Weighted clusters for the spin-1/2 Heisenberg model on a partly triangle-decorated triakis triangular lattice, J = (1, 1, 1)

Spins 1/2 sit on the infinite triakis triangular lattice with an extra site joined to both ends of each bond of one kind. Its 2D cell has six sites (A, B1, B2, C1 to C3), and A(1,0) is A shifted by (1,0) cells. Each cell's 15 bonds form three symmetry classes:
class 1, J₁ = 1: A–A(1,0), A–A(0,1), A–A(1,−1) (original bonds, making a connected net)
class 2, J₂ = 1: A–C1, A–C1(0,1), A–C2, A–C2(−1,1), A–C3, A–C3(−1,0) (making a connected net)
class 3, J₃ = 1: A–B1, A–B1(−1,0), A–B1(0,−1), A–B2, A–B2(1,0), A–B2(0,1) (original bonds, making a connected net)
H = Σ J Sᵢ·Sⱼ counts each bond once, with ħ = 1. Bound the ground-state energy per site, e.

Bounds are rounded outwards (lower ones down, upper ones up). Gaps and percentages come from the printed numbers.

Let c₁, c₂, c₃ be the means of ⟨S·S⟩ over each class. Then e = 0.5 c₁ + c₂ + c₃. Adding angular momenta shows 6c₂ + 6c₃ ≥ −7/2 on a twelve-arm star, c₁ + 2c₃ ≥ −3/4 on a triangle (A, B1, A(0,1)) and c₁ + 2c₂ ≥ −3/4 on a triangle (A, C1, A(0,−1)). Multiplying by 1/12, 0.25 and 0.25 and summing gives e ≥ −0.6667.

Any state bounds e from above. These repeat a unit along the given cell vectors, perhaps with commuting or disjoint gates on top, so that interval arithmetic can evaluate them on the infinite lattice.
optimized unit | repeated by | e ≤
six unentangled spins | (1,0) (0,1) | −0.375 + 10⁻⁶
six spins with 15 commuting gates exp(−iθSᶻSᶻ), one a bond, in local axes | (1,0) (0,1) | −0.4785
one 16-site and two 1-site clusters | (1,1) (1,−2) | −0.4462
one 16-site and two 1-site clusters joined by two 4-site gates | (1,1) (1,−2) | −0.4610

For Anderson's cluster bound, spread one cell's total couplings, 3 for c₁, 6 for c₂ and 6 for c₃, over the matching terms in a cluster, to make an operator W. Averaged over its symmetry copies, ⟨W⟩ = 6e in the ground state, so e ≥ λ/6 for its lowest eigenvalue λ. The weights can be tuned, and other terms added with weights that cancel over equivalent places, since neither changes that average. These are six of 49 clusters tried with tuned weights, each the best trade-off of bound and simplicity in its size range, except V, picked as a weaker contrast:
I, A with five of its 18 neighbours: A, C3(−1,0), A(−1,0), C3, B2, B1(−1,0)
II, a class-3 bond with six of its 17 neighbours: A, B1, A(1,0), A(0,1), C3, C1(0,1), B2(1,0), B2(0,1)
III, a class-3 bond with seven of its 17 neighbours: A, B1, B2, A(1,0), A(0,1), C3, C1(0,1), B2(1,0), B2(0,1)
IV, C1 with its two neighbours and ten further sites: C1, A(0,−1), A, B2, B1(0,−1), A(−1,0), A(1,−1), C2(−1,0), C3(0,−1), C2, C3(−1,0), B1(−1,−1), B2(1,−1)
V, B1 with its three neighbours and nine further sites: B1, A, A(1,0), A(0,1), C3, C1(0,1), C2(0,1), B2(1,0), B2(0,1), B2(1,1), B2, B2(2,0), B2(0,2)
VI, C1 with its two neighbours and twelve further sites: C1, A, A(0,−1), B2, B1(0,−1), A(−1,0), A(1,−1), C2, C2(−1,0), C3(−1,0), C3(0,−1), B1(−1,0), B2(1,0), B1(−1,−1), B2(1,−1)

The table has certified lower bounds on e, with the number of free weights in brackets. The gap is from a row's best bound to the best trial state's energy, relative to that energy's magnitude, 0.4785.
cluster | sites | bonds by class | equal weights | tuned weights | added pair terms | added four-site terms | gap | seconds
I | 6 | 1+3+4 | −0.6867 | −0.6456 (3) | none free | −0.6456 (6) | 35% | <0.1
II | 8 | 3+4+7 | −0.6865 | −0.6033 (5) | −0.6022 (6) | −0.6007 (27) | 26% | 0.2
III | 9 | 3+4+8 | −0.6738 | −0.5855 (6) | −0.5843 (8) | −0.5829 (30) | 22% | 0.4
IV | 13 | 5+10+10 | −0.5947 | −0.5494 (11) | −0.5466 (25) | not run | 14% | 3
V | 13 | 3+6+12 | −0.5862 | −0.5841 (2) | −0.5803 (4) | −0.5799 (8) | 21% | 2
VI | 15 | 5+10+14 | −0.5712 | −0.5486 (6) | −0.5462 (15) | not run | 14% | 11
On VI, tuned weights close 24% of the gap from −0.5712 and added pair terms 2.6%.

Number the sites of IV from 1 to 13. Each row's terms share its weight evenly.
for | terms | equal weight | mean in a ground state of that W | tuned weight
c₁ | 2–3 | 0.6 | 0.139 | 0.965
c₁ | 2–6, 2–7 | 1.2 | 0.162 | 1.943
c₁ | 3–6, 3–7 | 1.2 | 0.109 | 0.092
c₂ | 1–2 | 0.6 | −0.295 | 1.626
c₂ | 1–3 | 0.6 | −0.371 | 0.367
c₂ | 2–8, 2–9 | 1.2 | −0.305 | 3.265
c₂ | 3–10, 3–11 | 1.2 | −0.336 | 0.006
c₂ | 6–8, 7–9 | 1.2 | −0.394 | 0.734
c₂ | 6–11, 7–10 | 1.2 | −0.345 | 0.002
c₃ | 2–4, 2–5 | 1.2 | −0.285 | 2.528
c₃ | 2–12, 2–13 | 1.2 | −0.305 | 2.273
c₃ | 3–4, 3–5 | 1.2 | −0.299 | 0.426
c₃ | 4–6, 5–7 | 1.2 | −0.319 | 0.42
c₃ | 6–12, 7–13 | 1.2 | −0.394 | 0.353
Equal weights let c₃ be −0.394 on 6–12 but −0.285 on the equivalent 2–4. Tuning gives these two terms the weights 0.18 and 1.3, and both means become −0.281 in a mixture of the tuned W's lowest states. For total Sᶻ = 5/2, 7/2, 9/2, 11/2, 13/2, W's lowest levels are −3.2965, −3.2965, −3.2965, −3.2126, 3.7500, and no other sector goes below the least of them. With these rounded weights, interval Cholesky factorization proves W ≥ −3.2965, so e ≥ −0.5495. The table's −0.5494 comes from a separate certificate, with the weights tuned to seven decimals.

That optimum still tells apart operators that the lattice makes equivalent. Added terms equalize the set below, the best of up to four tried, using three of the 14 further free weights.
added terms | mean beforehand | weight
S·S on 1–4, 1–5 | 0.235 | −0.042
S·S on 4–8, 5–9 | 0.235 | −0.107
S·S on 4–11, 5–10 | 0.185 | −0.956
S·S on 8–12, 9–13 | 0.246 | 1.105
The 14 earlier weights are now 1.006, 1.886, 0.108, 1.631, 0.37, 3.188, 0.086, 0.64, 0.085, 2.56, 2.314, 0.375, 0.35, 0.401. With this rounding, W ≥ −3.2826, so e ≥ −0.5471, a gain of 0.0024. The table's −0.5466 comes from a separate certificate, with all 25 free weights tuned to seven decimals.

The best lower bound is the table's entry for VI with added pair terms, whose certificate isn't printed. So −0.5462 ≤ e ≤ −0.4785, which is 0.1035 to 0.1712 below the unentangled state's −0.375.
uncertified mean | optimum of cluster VI | best trial state | difference × coefficient in e
c₁ | 0.1363 | 0.1722 | 0.0180
c₂ | −0.3355 | −0.2923 | 0.0432
c₃ | −0.2788 | −0.2724 | 0.0064
The last column adds up to 0.0676, which differs from cluster VI's gap of 0.0677 owing to rounding.

Retuning cluster IV, without added terms, at other values of J₂ gives these bounds, beside its uncertified means:
J₂ | e ≥ | c₁ | c₂ | c₃
0.25 | −0.3333 | 0.03 | −0.21 | −0.29
0.5 | −0.3952 | 0.07 | −0.28 | −0.29
0.75 | −0.4690 | 0.11 | −0.31 | −0.29
1.25 | −0.6343 | 0.14 | −0.35 | −0.27
1.5 | −0.7224 | 0.16 | −0.36 | −0.26
2 | −0.9054 | 0.17 | −0.37 | −0.25
Used as a trial state at another J₂, the original ground state has energy e + (c₂)(J₂ − 1), which can't be below that row's bound. Since e ≤ −0.4785, J₂ = 2 gives c₂ ≥ (−0.9054 + 0.4785)/1 ≥ −0.427 and J₂ = 0.25 gives c₂ ≤ (−0.3333 + 0.4785)/(−0.75) ≤ −0.193.